Weighted clusters for the transverse-field Ising model on the J₁–J₂ kagome lattice, J = (1, −1), h = 2

Spins 1/2 with Pauli matrices X, Y, Z sit on the infinite J₁–J₂ kagome lattice. Its 2D cell has three sites (A1 to A3), and A2(1,−1) is A2 shifted by (1,−1) cells. Each cell's twelve bonds form two symmetry classes:
class 1, J₁ = 1: A1–A2, A1–A2(1,−1), A1–A3, A1–A3(0,−1), A2–A3, A2–A3(−1,0) (first neighbours, making a connected net)
class 2, J₂ = −1: A1–A2(1,0), A1–A2(0,−1), A1–A3(−1,0), A1–A3(1,−1), A2–A3(0,−1), A2–A3(−1,1) (second neighbours, making separate nets)
H = Σ J ZᵢZⱼ − h Σ Xᵢ counts each bond once, with h = 2. Bound the ground-state energy per site, e.

Bounds are rounded outwards (lower ones down, upper ones up). Unless stated otherwise, gaps and percentages come from the printed numbers.

Let z₁, z₂ be the means of ⟨ZZ⟩ over each class and x that of ⟨X⟩ over the sites. Then e = 2z₁ − 2z₂ − 2x. A site's X term anticommutes with its half of its bonds, of norm 4. Their squares add, so e ≥ −√(2² + 4²) ≥ −4.4722.

Any state bounds e from above. These repeat a unit along the given cell vectors, perhaps with commuting or disjoint gates on top, so that interval arithmetic can evaluate them on the infinite lattice.
optimized unit | repeated by | e ≤
nine unentangled spins | (1,1) (1,−2) | −3.0774
nine spins with 36 commuting gates exp(−iθSᶻSᶻ), one a bond, in local axes | (1,1) (1,−2) | −3.0865
one 9-site cluster | (1,1) (1,−2) | −3.0830
one 9-site cluster joined by two 4-site gates | (1,1) (1,−2) | −3.0869

For Anderson's cluster bound, spread one cell's total couplings, 6 for z₁, −6 for z₂ and −6 for x, over the matching terms in a cluster, to make an operator W. Averaged over its symmetry copies, ⟨W⟩ = 3e in the ground state, so e ≥ λ/3 for its lowest eigenvalue λ. The weights can be tuned, and other terms added with weights that cancel over equivalent places, since neither changes that average. These are six of 50 clusters tried with tuned weights, each the best trade-off of bound and simplicity in its size range, except II, picked as a weaker contrast:
I, a class-1 triangle with two of its twelve neighbours: A1, A2, A3, A1(0,1), A3(0,−1)
II, a class-2 triangle with three of its 15 neighbours: A1, A2(1,0), A3(1,−1), A3, A1(1,0), A2(1,−1)
III, a triangle with four of its 13 neighbours: A1, A3, A2(1,0), A2, A1(0,1), A3(1,0), A3(0,−1)
IV, A1 with its eight neighbours: A1, A2, A3, A3(0,−1), A2(1,−1), A2(1,0), A2(0,−1), A3(−1,0), A3(1,−1)
V, a class-1 bond with nine of its eleven neighbours: A1, A2, A3, A3(−1,0), A3(0,−1), A1(−1,0), A2(0,−1), A1(0,1), A2(1,0), A3(1,−1), A3(−1,1)
VI, a class-1 bond with nine of its eleven neighbours and one further site: A1, A2, A3, A1(−1,0), A2(0,−1), A3(−1,−1), A3(−1,0), A3(0,−1), A1(0,1), A2(1,0), A3(1,−1), A3(−1,1)

The table has certified lower bounds on e, with the number of free weights in brackets. The gap is from a row's best bound to the best trial state's energy, relative to that energy's magnitude, 3.0869.
cluster | sites | bonds by class | equal weights | tuned weights | added pair terms | added three-site terms | gap | seconds
I | 5 | 5+2 | −3.6934 | −3.2351 (4) | −3.2247 (8) | −3.2105 (14) | 4.0% | 0.1
II | 6 | 6+6 | −4.2529 | none free | none free | none free | 38% | 0.1
III | 7 | 8+4 | −3.5577 | −3.1943 (8) | −3.1717 (21) | −3.1607 (69) | 2.4% | 0.7
IV | 9 | 10+8 | −3.5785 | −3.1566 (6) | −3.1265 (17) | −3.1185 (58) | 1.0% | 2
V | 11 | 11+12 | −3.7519 | −3.1392 (16) | −3.1257 (68) | not run | 1.3% | 14
VI | 12 | 13+12 | −3.6732 | −3.1365 (18) | −3.1249 (78) | not run | 1.2% | 32
On IV, tuned weights close 86% of the gap from −3.5785, added pair terms 6.1% and added three-site terms 1.6%. The 5 sites of I beat the 6 of II by 1.0424.

Number the sites of IV from 1 to 9. Each row's terms share its weight evenly.
for | terms | equal weight | mean in a ground state of that W | tuned weight
z₁ | 1–2, 1–3, 1–4, 1–5 | 2.4 | −0.854 | 4.07
z₁ | 2–3, 4–5 | 1.2 | 0.733 | 1.83
z₁ | 2–8, 3–6, 4–7, 5–9 | 2.4 | −0.822 | 0.1
z₂ | 1–6, 1–7, 1–8, 1–9 | −3 | 0.931 | −6
z₂ | 2–4, 3–5 | −1.5 | 0.783 | −0.06
z₂ | 6–9, 7–8 | −1.5 | 0.891 | 0.06
x | 1 | −2/3 | 0.143 | −3.5
x | 2, 3, 4, 5 | −8/3 | 0.489 | −0.16
x | 6, 7, 8, 9 | −8/3 | 0.334 | −2.34
Equal weights let z₁ be −0.854 on 1–2 but 0.733 on the equivalent 2–3. Tuning gives these two terms the weights 1.0 and 0.92, and both means become −0.316 in a mixture of the tuned W's lowest states. With these rounded weights, interval Cholesky factorization proves W ≥ −9.4700, so e ≥ −3.1567. The table's −3.1566 comes from a separate certificate, with the weights tuned to seven decimals.

That optimum still tells apart operators that the lattice makes equivalent. Added terms equalize the sets (a), (b) and (c) in turn, each the best of up to four tried, using six of the eleven further free weights.
set | added terms | mean just before its turn | weight
(a) | Y₁Y₆, Y₁Y₇, Y₁Y₈, Y₁Y₉ | −0.087 | 0.35
(a) | Y₂Y₄, Y₃Y₅ | −0.424 | −0.6
(a) | Y₆Y₉, Y₇Y₈ | −0.074 | 0.25
(b) | Y₁Y₂, Y₁Y₃, Y₁Y₄, Y₁Y₅ | 0.038 | −0.17
(b) | Y₂Y₃, Y₄Y₅ | 0.166 | 0.28
(b) | Y₂Y₈, Y₅Y₉, Y₃Y₆, Y₄Y₇ | 0.030 | −0.11
(c) | X₁X₂, X₁X₃, X₁X₄, X₁X₅ | 0.230 | 0.24
(c) | X₂X₃, X₄X₅ | 0.194 | −0.28
(c) | X₂X₈, X₅X₉, X₃X₆, X₄X₇ | 0.230 | 0.04
The nine earlier weights are now 4.09, 1.91, 0, −4.69, −2.16, 0.85, −2.74, −2.32, −0.94. With this rounding, W ≥ −9.3822, so e ≥ −3.1274, a gain of 0.0293. With unrounded weights, the three steps bring 91%, 3% and 6% of the gain. The table's −3.1265 comes from a separate certificate, with all 17 free weights tuned to seven decimals.

The best lower bound is the table's entry for IV with added three-site terms, whose certificate isn't printed. So −3.1185 ≤ e ≤ −3.0869, which is 0.0095 to 0.0411 below the unentangled state's −3.0774. Diagonalizing 12 sites with periods (2,0) (0,2) gives an uncertified −2.5173, which the upper bound rules out for the infinite lattice.
uncertified mean | optimum of cluster IV | best trial state | difference × coefficient in e
z₁ | −0.3080 | −0.3092 | −0.0024
z₂ | 0.7726 | 0.8112 | −0.0772
x | 0.4787 | 0.4231 | 0.1112
The last column adds up to 0.0316, which is cluster IV's gap.

Retuning cluster V, without added terms, at other values of h gives these bounds, beside its uncertified means:
h | e ≥ | z₁ | z₂ | x
0.5 | −2.6941 | −0.33 | 0.99 | 0.11
1 | −2.7782 | −0.33 | 0.95 | 0.23
1.5 | −2.9246 | −0.32 | 0.87 | 0.36
2.5 | −3.4180 | −0.30 | 0.64 | 0.61
3 | −3.7464 | −0.28 | 0.55 | 0.70
4 | −4.5097 | −0.23 | 0.38 | 0.82
Used as a trial state at another h, the original ground state has energy e + (−x)(h − 2), which can't be below that row's bound. Since e ≤ −3.0869, h = 3 gives x ≤ (−3.7464 + 3.0869)/(−1) ≤ 0.660 and h = 1.5 gives x ≥ (−2.9246 + 3.0869)/0.5 ≥ 0.324.